Is there a bond in the 6hφ state of an electron and the charges 1 and 0.5?

An electron in ℝ³ has H = −½Δ − 1/r_A − 0.5/r_B in atomic units, with A and B fixed R apart. In ξ = (r_A+r_B)/R and η = (r_B−r_A)/R, the level that becomes 6h in the united atom, 6hφ, has axial angular momentum m = 3, no node in ξ and 2 nodes in η. With its energy E(R), does W = E + 0.5/R have a well, or dip under its limit at infinite R?

Bounds are rounded outwards (lower ones down, upper ones up), with the well's depth rounded down and distances after "good to" up. The percentage comes from the printed numbers.

4fφ, 5gφ and 6hφ never cross, so at large R they end at −1/32 (n = 4 on A), −1/50 (n = 5 on A) and −1/72 (n = 6 on A), 6hφ with parabolic numbers n₁ = 0, n₂ = 2. There W ≈ −1/72 − 9/R² + 99/R³ (uncertified), which attracts at long range through the n = 6 state's dipole in the field of charge 0.5.

With E = −2p²/R², 2r_Ar_B(H−E) is the sum of X = −∂(ξ²−1)∂ + 9/(ξ²−1) + p²(ξ²−1) − 1.5Rξ on ξ > 1 and Y = −∂(1−η²)∂ + 9/(1−η²) + p²(1−η²) − 0.5Rη on |η| < 1. X's lowest eigenvalue α and Y's third β grow with p and cancel at the level, so 6hφ lies above a trial energy exactly when α + β > 0 there. On Laguerre and Legendre series, X and Y are diagonal plus a sum of squares. Dropping the squares beyond a cut gives exact floors under α and β, and zeroing the coefficients beyond it gives ceilings.
An uncertified scan of the curve suggests three distances, and their energies the trial value W = −0.0165, where p² = 0.25R + 0.00825R²:
R = 40, p² ≈ 23.200: α ≥ −45.0 and β ≥ 45.9, so α + β ≥ 0.9.
R = 50, p² ≈ 33.125: α ≤ −53.6 and β ≤ 53.5, so α + β ≤ −0.1.
R = 60, p² ≈ 44.700: α ≥ −62.1 and β ≥ 62.6, so α + β ≥ 0.5.
So W is under −0.0165 at 50 but above it at 40 and 60, and has a minimum between. Shorter cuts at N Laguerre and L Legendre terms show how many that takes:
N | L | W(40) ≥ | W(50) ≤ | W(60) ≥ | well? | time
2 | 4 | −0.02457 | −0.01518 | −0.03285 | undecided | 9 ms
2 | 6 | −0.01785 | −0.01631 | −0.01811 | undecided | 9 ms
3 | 8 | −0.01600 | −0.01655 | −0.01676 | undecided | 9 ms
3 | 10 | −0.01598 | −0.01656 | −0.01633 | yes | 9 ms
4 | 12 | −0.01597 | −0.01656 | −0.01632 | yes | 10 ms

Closer triples narrow it. W(50) is at least 2.6×10⁻⁵ under W(48) and 6.5×10⁻⁶ under W(52). W(50.6) is at least 8.2×10⁻⁸ under W(50.4) and 2.2×10⁻⁷ under W(50.8). So a minimum lies within 0.2 of 50.6, where W ≤ −0.01656.

Here are more enclosures along 6hφ. The kinetic energy T, and W's slope, which the virial theorem gives as −(W+T)/R from unrounded values, are uncertified.
R | E | W + 1/72 | T | slope
30 | [−0.03007, −0.03006] | [0.00048, 0.00050] | 0.0260 | −0.00042
40 | [−0.02847, −0.02846] | [−0.00209, −0.00207] | 0.0213 | −0.00013
50 | [−0.02657, −0.02656] | [−0.00269, −0.00267] | 0.0168 | −4×10⁻⁶
63 | [−0.02411, −0.02410] | [−0.00229, −0.00227] | 0.0129 | 5.1×10⁻⁵
81 | [−0.02144, −0.02143] | [−0.00138, −0.00136] | 0.0120 | 4.1×10⁻⁵
130 | [−0.01824, −0.01823] | [−0.00051, −0.00049] | 0.0134 | 7.6×10⁻⁶
200 | [−0.01661, −0.01660] | [−0.00023, −0.00021] | 0.0137 | 2.1×10⁻⁶

To cover the gaps between these points, note that the product RE falls as R grows, with slope −T. So a floor under E at R keeps W ≥ −0.019 inwards as far as (RE + 0.5)/(−0.019):
E(200) ≥ −0.0167 gives RW ≥ −2.84, good to 150.
E(150) ≥ −0.0176 gives RW ≥ −2.14, good to 113.
E(113) ≥ −0.019 gives RW ≥ −1.647, good to 87.
E(87) ≥ −0.0208 gives RW ≥ −1.3096, good to 69.
E(69) ≥ −0.0231 gives RW ≥ −1.0939, good to 58.
E(58) ≥ −0.0251 gives RW ≥ −0.9558, good to 50.4.
E(50.4) ≥ −0.0265 gives RW ≥ −0.8356, good to 44.
E(44) ≥ −0.0278 gives RW ≥ −0.7232, good to 38.1.
E(38.1) ≥ −0.0289 gives RW ≥ −0.60109, good to 31.7.
E(31.7) ≥ −0.0299 gives RW ≥ −0.44783, good to 23.6.
E(23.6) ≥ −0.0308 gives RW ≥ −0.22688, good to 12.
E(12) ≥ −0.0313 gives RW ≥ 0.1244, good to 0.
That is 12 steps. W ≥ −0.017 takes 30 steps (0.3 s). W ≥ −0.01664 takes 69 steps (0.6 s).

So the least W for R ≤ 200 is in [−0.01664, −0.01656], a gap of 3.0% of the depth 0.00267 that comes next. 6hφ is bound by at least 0.00267 hartree (0.072 eV) against −1/72. Multiplying both charges by t, at R/t, multiplies E by t² and the repulsion by t³, so it stays bound for t < 1 + 0.00267×50.6/0.5, which is at least 1.27.